Three-index conditions on a few orbitals: BeCl at 3.7 Å, (9e, 8o)

The bond is stretched from 1.84 to 3.7 Å. H is the Coulomb Hamiltonian of 9 electrons in the 8 natural orbitals of a ²A₁ CASSCF/def2-SVP solution, with 6 inner orbitals (4 a₁, 1 b₁, 1 b₂) kept full. This finite model is defined by its integrals in double precision, and its lower bounds say nothing about the continuum.

Orbitals (C2v labels; outer means beyond the valence shells):
1 (a₁): Cl 3sσ
2 (b₁), 3 (b₂): Cl 3pπ
4 (a₁): Be 2sσ
5 (a₁): Cl 3pσ
6 (a₁): Be 2pσ
7 (b₁), 8 (b₂): outer Cl dπ

The determinant Φ with occupations |22221000⟩ and unpaired spins up lies at −473.8686 hartree. E is H's lowest doublet eigenvalue, in millihartree (mEh) from there, and −E will be called the correlation energy. On which orbitals must T1 and T2′ be imposed to mend the DQG lower bound?

Energy bounds are rounded outwards (lower ones down, upper ones up). The gaps and percentages that follow come from the printed numbers.

⟨H⟩ is linear in the one- and two-electron density matrices (the moments), so its minimum under conditions that every state obeys is a lower bound, here certified in interval arithmetic. The minimizing moments are called the optimum. With annihilators a, occupations n = a†a and their total N, ⟨B†B⟩ ≥ 0 for any linear combination B of monomials aa (D), a†a† (Q) or a†a (G). For aaa (T1) or a†aa (T2), the three-electron terms cancel in ⟨B†B + BB†⟩ ≥ 0. T2′ is ⟨B†B + CC†⟩ ≥ 0, where C is of type a†aa and B adds single annihilators to it. With S_z = S = 1/2, the sum rules are ⟨X(N↑ − 5)⟩ = ⟨X(N↓ − 4)⟩ = ⟨XS₊⟩ = 0 for X = 1 or a†a.

Full CI (616 ²A₁ functions) gives a state Ψ with the leading weights |22221000⟩ 0.928, |22201200⟩ 0.047, |22211100⟩ 0.0068, |11222010⟩ 0.0035, |12122001⟩ 0.0035, |22202100⟩ 0.0021 and occupations 1.991, 1.991, 1.991, 1.892, 1.008, 0.108, 0.010, 0.010. Ψ proves E ≤ −47.9907 and is numerically exact, so a lower bound's gap to that is its own slack. DQG gives E ≥ −57.35 in 1.4 s, a gap of 9.3593 mEh, or 20% of the correlation energy.

Restricted to k orbitals, T1 and T2′ are matrices with one row for each operator, or C(2k,3) + 2k C(2k,2) + 2k rows. The DQG optimum, with (uncertified) occupations 1.987, 1.927, 1.927, 1.865, 1.140, 0.128, 0.013, 0.013, violates them by over 10⁻⁵ on 10 of the 28 pairs, 46 of the 56 triples and 69 of the 70 quadruples of orbitals. An eigenvalue is the least value of a condition's mean square over B with coefficients of norm 1. Each line below adds the conditions on one of the most violated sets to DQG, or on all sets of a size at once, as separate matrices.
orbitals | rows | lowest eigenvalue | E ≥ | DQG gap closed
{2,7} | 32 | −0.0024 | −57.07 | 3.0%
{3,8} | 32 | −0.0024 | −57.07 | 3.0%
{1,2,3} | 116 | −0.0038 | −56.86 | 5.2%
{4,6,7} | 116 | −0.0034 | −57.29 | 0.6%
{4,6,8} | 116 | −0.0034 | −57.29 | 0.6%
{4,5,6,7} | 288 | −0.0045 | −56.96 | 4.2%
{4,5,6,8} | 288 | −0.0045 | −56.96 | 4.2%
{1,2,5,7} | 288 | −0.0042 | −55.18 | 23%
{1,3,5,8} | 288 | −0.0042 | −55.18 | 23%
all pairs | 896 | – | −56.18 | 13%
all triples | 6496 | – | −53.40 | 42%

Now grow the best of those quadruples, 1 [Cl 3sσ], 3 [Cl 3pπ], 5 [Cl 3pσ] and 8 [outer Cl dπ], by adding each time the orbital that exposes the lowest eigenvalue. The DQG optimum violates T1 on the set. For B = a₈↑a₃↓a₃↑ (braces are anticommutators), {B†, B} = n₃↑n₃↓n₈↑ + (1−n₃↑)(1−n₃↓)(1−n₈↑) = 1 − n₃↑ − n₃↓ − n₈↑ + n₃↑n₃↓ + n₃↑n₈↑ + n₃↓n₈↑ has the rounded mean 0.000 in Ψ, but −0.002 in that optimum.
The DQG optimum violates T2′ on the set. Take B₁ = a†₁↑a₈↓a₅↓ and B₂ = a†₈↑a₈↓a₃↓.
rounded mean of | Ψ | DQG
{B₁†, B₁} = (1−n₁↑)n₅↓n₈↓ + n₁↑(1−n₅↓)(1−n₈↓) = n₁↑ − n₁↑n₅↓ − n₁↑n₈↓ + n₅↓n₈↓ | 0.9820 | 0.8432
{B₂†, B₂} = n₃↓(1−n₈↑)n₈↓ + (1−n₃↓)n₈↑(1−n₈↓) | 0.0009 | 0.0000
{B₁†, B₂} = [n₈↓ + (1−n₈↓)]a†₅↓a†₈↑a₃↓a₁↑ = a†₅↓a†₈↑a₃↓a₁↑ | −0.0267 | −0.0445
In the last column B₂ has a mean square of about zero, which by Cauchy–Schwarz leaves no room for such a cross term. For B = B₁ + 12B₂, ⟨B†B + BB†⟩ = 0.8432 + 144×0.0000 − 24×0.0445 = −0.2248, against 0.4708 in Ψ. With 288 rows on {1,3,5,8} (1.2 s), E ≥ −55.18: 23% of the DQG gap is closed.

Adding orbital 2, 4, 6 or 7 would expose an eigenvalue of −0.0033, −0.0035, −0.0014 or −0.0025, so 4 [Be 2sσ] is next. The previous optimum violates T1 on the enlarged set. Take B₁ = a₈↓a₄↑a₃↓ and B₂ = a₈↓a₅↑a₃↓.
rounded mean of | Ψ | optimum
{B₁†, B₁} = n₃↓n₄↑n₈↓ + (1−n₃↓)(1−n₄↑)(1−n₈↓) = 1 − n₃↓ − n₄↑ − n₈↓ + n₃↓n₄↑ + n₃↓n₈↓ + n₄↑n₈↓ | 0.0005 | 0.0057
{B₂†, B₂} = n₃↓n₅↑n₈↓ + (1−n₃↓)(1−n₅↑)(1−n₈↓) | 0.0005 | 0.0001
{B₁†, B₂} = [n₃↓n₈↓ − (1−n₃↓)(1−n₈↓)]a†₄↑a₅↑ = −(1 − n₃↓ − n₈↓)a†₄↑a₅↑ | 0.0000 | −0.0028
In the last column the cross term's size exceeds the Cauchy–Schwarz limit √(0.0057×0.0001) = 0.0008. For B = B₁ + 2B₂, ⟨B†B + BB†⟩ = 0.0057 + 4×0.0001 − 4×0.0028 = −0.0051, against 0.0025 in Ψ.
The previous optimum violates T2′ on the enlarged set. Take B₁ = a†₅↓a₈↑a₃↑ and B₂ = a†₄↓a₈↑a₃↑.
rounded mean of | Ψ | optimum
{B₁†, B₁} = n₃↑(1−n₅↓)n₈↑ + (1−n₃↑)n₅↓(1−n₈↑) = n₅↓ − n₃↑n₅↓ + n₃↑n₈↑ − n₅↓n₈↑ | 0.0005 | 0.0050
{B₂†, B₂} = n₃↑(1−n₄↓)n₈↑ + (1−n₃↑)n₄↓(1−n₈↑) | 0.0002 | −0.0004
{B₁†, B₂} = −[n₃↑n₈↑ − (1−n₃↑)(1−n₈↑)]a†₄↓a₅↓ = (1 − n₃↑ − n₈↑)a†₄↓a₅↓ | 0.0000 | 0.0037
The last column's −0.0004 for B₂ is already impossible, and the cross term makes it worse. For B = B₁ − 2B₂, ⟨B†B + BB†⟩ = 0.0050 − 4×0.0004 − 4×0.0037 = −0.0114, against 0.0013 in Ψ. With 580 rows on {1,3,4,5,8} (2.1 s), E ≥ −54.78: 27% of the DQG gap is closed.

Adding orbital 2, 6 or 7 would expose an eigenvalue of −0.0035, −0.0037 or −0.0024, so 6 [Be 2pσ] is next. The previous optimum violates T1 on the enlarged set. Take B₁ = a₆↓a₆↑a₅↓ and B₂ = a₆↑a₅↓a₄↓.
rounded mean of | Ψ | optimum
{B₁†, B₁} = n₅↓n₆↑n₆↓ + (1−n₅↓)(1−n₆↑)(1−n₆↓) = 1 − n₅↓ − n₆↑ − n₆↓ + n₅↓n₆↑ + n₅↓n₆↓ + n₆↑n₆↓ | 0.9346 | 0.8382
{B₂†, B₂} = n₄↓n₅↓n₆↑ + (1−n₄↓)(1−n₅↓)(1−n₆↑) | 0.0013 | 0.0005
{B₁†, B₂} = [n₅↓n₆↑ − (1−n₅↓)(1−n₆↑)]a†₆↓a₄↓ = −(1 − n₅↓ − n₆↑)a†₆↓a₄↓ | −0.0326 | −0.0486
In the last column the cross term's size exceeds the Cauchy–Schwarz limit √(0.8382×0.0005) = 0.0205. For B = B₁ + 11B₂, ⟨B†B + BB†⟩ = 0.8382 + 121×0.0005 − 22×0.0486 = −0.1705, against 0.3747 in Ψ.
The previous optimum violates T2′ on the enlarged set. For B = a†₈↑a₆↓a₄↓, {B†, B} = n₄↓n₆↓(1−n₈↑) + (1−n₄↓)(1−n₆↓)n₈↑ = n₈↑ + n₄↓n₆↓ − n₄↓n₈↑ − n₆↓n₈↑ has the mean 0.0001 in Ψ, but −0.0013 in that optimum. With 1,024 rows on {1,3,4,5,6,8} (4.2 s), E ≥ −53.49: 41% of the DQG gap is closed.

Adding orbital 2 or 7 would expose an eigenvalue of −0.0032 or −0.0024, so 2 [Cl 3pπ] is next. With 1,652 rows on {1,2,3,4,5,6,8} (8.3 s), E ≥ −52.28: 54% of the DQG gap is closed.

Orbital 7 [outer Cl dπ] comes last. With 2,496 rows on {1,2,3,4,5,6,7,8} (20 s), E ≥ −48.0592: 99.3% of the DQG gap is closed, and 0.0685 mEh (0.14% of the correlation energy) is left.

Leaving one orbital out loses part of the full gain, from DQG to T1 and T2′ on all orbitals:
orbital | occupation in Ψ | E ≥ | share of the full gain lost
1 [Cl 3sσ] | 1.991 | −52.01 | 43%
2 [Cl 3pπ] | 1.991 | −51.30 | 35%
3 [Cl 3pπ] | 1.991 | −51.30 | 35%
4 [Be 2sσ] | 1.892 | −48.835 | 8.4%
5 [Cl 3pσ] | 1.008 | −50.92 | 31%
6 [Be 2pσ] | 0.108 | −48.942 | 9.5%
7 [outer Cl dπ] | 0.010 | −52.28 | 45%
8 [outer Cl dπ] | 0.010 | −52.28 | 45%

So 7 of the 8 orbitals, with 66% of the rows, bring 55% of what all 8 gain.